⁴⁵Ti in the f7/2–p3/2–p1/2–f5/2 shell model with a Gaussian force, spin 11/2

⁴⁵Ti is modelled as two protons and three neutrons outside an inert ⁴⁰Ca core, in the finite basis of the orbits 0f7/2, 1p3/2, 1p1/2 and 0f5/2 at ε = 0, 2.1, 4 and 6.5 MeV. They interact only through the force v exp(−r₁₂²/b²), for oscillator orbitals of length b, with v = −36, −24, 12 and 60 MeV in triplet-even, singlet-even, triplet-odd and singlet-odd states. Bound E, the lowest of the 2,755 levels with spin I = 11/2.

Bounds are rounded outwards (lower ones down, upper ones up). Gaps come from the printed numbers, and each set of other percentages is rounded to sum to 100%, counting any unlisted rest.

Some diagonal elements of the interaction V, in MeV:
f7/2–f7/2, J = 0…7: −1.21, 0.99, −0.30, −0.07, −0.06, −0.58, 0.05, −2.33
f7/2–p3/2, J = 2…5: 0.71, −0.61, −0.05, −2.30 (T = 0) and −0.73, 0.11, −0.15, 0.43 (T = 1)
p3/2–p3/2, J = 0…3: −1.33, −0.19, −0.18, −2.10
Between J = 0 pairs in f7/2, p3/2, p1/2, f5/2, V ≈ [−1.21, −0.49, −0.42, −1.80; −0.49, −1.33, −1.25, −0.50; −0.42, −1.25, −0.45, −0.26; −1.80, −0.50, −0.26, −0.69].

Average over all determinants of protons (f7/2)², neutrons (f7/2)³. Pair counts times means of the unrounded V, isospin 0 then 1, are 3.375·(−1.079) + 6.625·(−0.093) for f7/2–f7/2. With Σε = 0, this centroid, taken without regard to spin, is −4.26.

H is the sum over 10 pairs of V + (ε₁ + ε₂)/4, whose lowest eigenvalues, with their (J, T), are at least −3.762 (1, 0), −2.863 (3, 0), −2.371 (0, 1) and −2.333 (5, 0). So E ≥ 10·(−3.762) ≥ −37.62. By Sasaki's bound one pair state holds at most (5 − 1)/2 = 2 pairs, so filling the multiplets gives E ≥ 6·(−3.762) + 4·(−2.863) ≥ −34.03.

Minimizing ⟨H⟩ over two-body density matrices that obey necessary conditions gives a lower bound. Coupled to good angular momentum, the matrix has 195 entries, with ⟨I²⟩ = 143/4 (which fixes the spin only on average) and ⟨T²⟩ ≥ 3/4. D, Q and G require ⟨O†O⟩ ≥ 0 for O = aa, a†a† and a†a, and T1 and T2 require ⟨O†O + OO†⟩ ≥ 0 for a†a†a† and a†a†a, in blocks labelled by the rank and isospin of O. Where a row's optimum clearly violates a block not yet imposed, one is named.
conditions | blocks, largest size | E ≥ | gap | violated eigenvalue | time
D | 14, 8 | −23.33 | 196% | G(1, 0): −0.31 | 0.1 s
DQ | 28, 8 | −23.33 | 196% | G(1, 0): −0.31 | 0.2 s
DG | 30, 13 | −15.28 | 71% | T2(5/2, 1/2): −0.043 | 0.3 s
DQG | 44, 13 | −15.28 | 71% | T2(5/2, 1/2): −0.043 | 0.4 s
+T1 | 63, 61 | −15.28 | 71% | T2(5/2, 1/2): −0.043 | 2 s
+T2 | 84, 183 | −13.78 | 48% | – | 32 s
From above, diagonalization (8,455 states, 0.8 s) gives −10.70. So −13.78 ≤ E ≤ −10.70 MeV, with the lower bound from the +T2 row, whose own certificate isn't printed. Gaps to that upper bound are shares of 6.44 MeV, the trial state's gain below the centroid.

In the trial state, the DQG certificate's squares make up its gap of 4.58 MeV (G 64%, D 36%). Of its 16 G blocks, these matter most. Listed, from unrounded values, are the lowest eigenvalue at the DQ optimum, the MeV lost if the block is dropped, its squares' value in the trial state, and the main transitions in its leading square.
block | eigenvalue | loss | value | transitions
(1, 1) | −0.29 | 0.91 | 0.96 | 42% f5/2→f7/2, 14% f7/2→f7/2, 12% p1/2→p3/2
(1, 0) | −0.31 | 0.69 | 0.14 | 46% f5/2→f7/2, 25% f5/2→f5/2, 9% p1/2→p3/2
(3, 0) | −0.31 | 0.50 | 0.94 | 24% f7/2→f7/2, 23% f5/2→f5/2, 14% p3/2→f7/2
(2, 1) | −0.03 | 0.19 | 0.33 | 18% p1/2→p3/2, 17% p3/2→f7/2, 17% f5/2→p1/2
(2, 0) | −0.25 | 0.056 | 0.19 | 34% f5/2→p1/2, 22% f5/2→p3/2, 17% p1/2→f5/2
(4, 0) | −0.24 | 0.030 | 0.20 | 65% f5/2→p3/2, 16% p3/2→f5/2, 7% p1/2→f7/2
(5, 0) | −0.24 | 0.023 | 0.15 | 67% f5/2→f7/2, 21% f5/2→f5/2, 8% f7/2→f7/2

The orbits' occupations (uncertified), and the number of pairs in the fullest J = 0 isotriplet:
optimum | f7/2 | p3/2 | p1/2 | f5/2 | pairs
DQ | 3.54 | 0.82 | 0.28 | 0.35 | 6.00
DQG | 3.44 | 0.84 | 0.27 | 0.46 | 1.13
+T1 | 3.44 | 0.84 | 0.27 | 0.46 | 1.13
+T2 | 3.64 | 0.75 | 0.22 | 0.39 | 1.02
diagonalization | 3.66 | 0.81 | 0.21 | 0.31 | 0.64

The lowest level of each of these spins, with the same H, has these two lower bounds and upper bound:
I | DQG | +T2 | E ≤
1/2 | −15.78 | −14.21 | −9.23
3/2 | −15.78 | −14.21 | −11.11
5/2 | −15.72 | −14.17 | −11.20
7/2 | −15.62 | −14.09 | −11.37
9/2 | −15.47 | −13.96 | −10.79
11/2 | −15.28 | −13.78 | −10.70
13/2 | −15.04 | −13.52 | −10.17
These figures can't order I = 1/2, 3/2, 5/2, 9/2, 11/2 or 13/2 against I = 7/2.